A one-dimensional mixture of two Bose gases with contact repulsion

Spinless particles fill an infinite line, with ħ = 1, total density 1 and pair potentials λc δ(x − x′). We bound the ground-state energy per particle, E, at λ = 0.02, 0.2, 0.5 and 2.

Species | Density | Mass | c with A | c with B
A (boson) | 0.3 | 1 | 6 | 1
B (boson) | 0.7 | 2 | 1 | 2

Bounds on E and e(γ) are rounded outwards (lower ones down, upper ones up). Gaps come from the printed numbers.

A Lieb–Liniger gas of density n, inverse mass μ and coupling g has the energy density μn³e(γ)/2, with γ = g/(μn). Here e rises from γ at weak coupling to π²/3, and is enclosed from its integral equation, at the unrounded γ. The lowest state of any symmetry is bosonic, so this is a lower bound for any set of species that share μ and g. Split H into such pieces, where the μ's of those that hold a species add to at most its 1/mass, and the g's of those that hold a pair to at most its λc. The pieces' energies add to a lower bound.

λ | Piece | n | μ | g | γ | e(γ) ≥ | Energy
0.02 | AB | 1 | 0.27 | 0.02 | 0.0741 | 0.065873 | 0.0088929
0.02 | A | 0.3 | 0.73 | 0.1 | 0.457 | 0.33904 | 0.0033412
0.02 | B | 0.7 | 0.23 | 0.02 | 0.124 | 0.10664 | 0.0042064
So E ≥ 0.016440.
0.2 | AB | 1 | 0.28 | 0.2 | 0.714 | 0.4906 | 0.06868
0.2 | A | 0.3 | 0.72 | 1 | 4.63 | 1.705 | 0.01657
0.2 | B | 0.7 | 0.22 | 0.2 | 1.30 | 0.7772 | 0.02932
So E ≥ 0.1145.
0.5 | AB | 1 | 0.3 | 0.5 | 1.67 | 0.9283 | 0.13925
0.5 | A | 0.3 | 0.7 | 2.5 | 11.9 | 2.429 | 0.02295
0.5 | B | 0.7 | 0.2 | 0.5 | 3.57 | 1.491 | 0.05114
So E ≥ 0.2133.
2 | AB | 1 | 0.4 | 2 | 5.00 | 1.768 | 0.3536
2 | A | 0.3 | 0.6 | 10 | 55.6 | 3.065 | 0.0248
2 | B | 0.7 | 0.1 | 2 | 28.6 | 2.875 | 0.0493
So E ≥ 0.427.

From above, a group of species shares one Lieb–Liniger wavefunction, with μ averaged over its particles and g over its pairs. Groups that overlap are independent, and add the mean field λc n n′ for each two of their species.

λ | Group | n | μ | g | γ | e(γ) ≤ | Energy
0.02 | A | 0.3 | 1 | 0.12 | 0.400 | 0.30292 | 0.0040894
0.02 | B | 0.7 | 0.5 | 0.04 | 0.114 | 0.098739 | 0.0084669
Mean field adds 0.0042000, so E ≤ 0.016757.
0.2 | A | 0.3 | 1 | 1.2 | 4.00 | 1.585 | 0.02140
0.2 | B | 0.7 | 0.5 | 0.4 | 1.14 | 0.7072 | 0.06064
Mean field adds 0.04200, so E ≤ 0.1241.
0.5 | A | 0.3 | 1 | 3 | 10.0 | 2.311 | 0.03120
0.5 | B | 0.7 | 0.5 | 1 | 2.86 | 1.314 | 0.11268
Mean field adds 0.10500, so E ≤ 0.2489.
2 | AB | 1 | 0.65 | 3.88 | 5.97 | 1.915 | 0.6224
So E ≤ 0.623.

Method | λ = 0.02 | λ = 0.2 | λ = 0.5 | λ = 2
E ≥, pieces of one species (0.02 s per λ) | 0.012555 | 0.0820 | 0.1438 | 0.246
E ≥, pieces of up to two species (0.03 s) | 0.016440 | 0.1145 | 0.2133 | 0.427
E ≤, all independent | 0.016757 | 0.1241 | 0.2489 | 0.667
E ≤, one group | 0.017464 | 0.1379 | 0.2793 | 0.623
E ≤, all apart | 0.025884 | 0.1892 | 0.3592 | 0.699
E ≤, best grouping | 0.016757 | 0.1241 | 0.2489 | 0.623
best gap/upper bound | 1.9% | 7.7% | 14% | 31%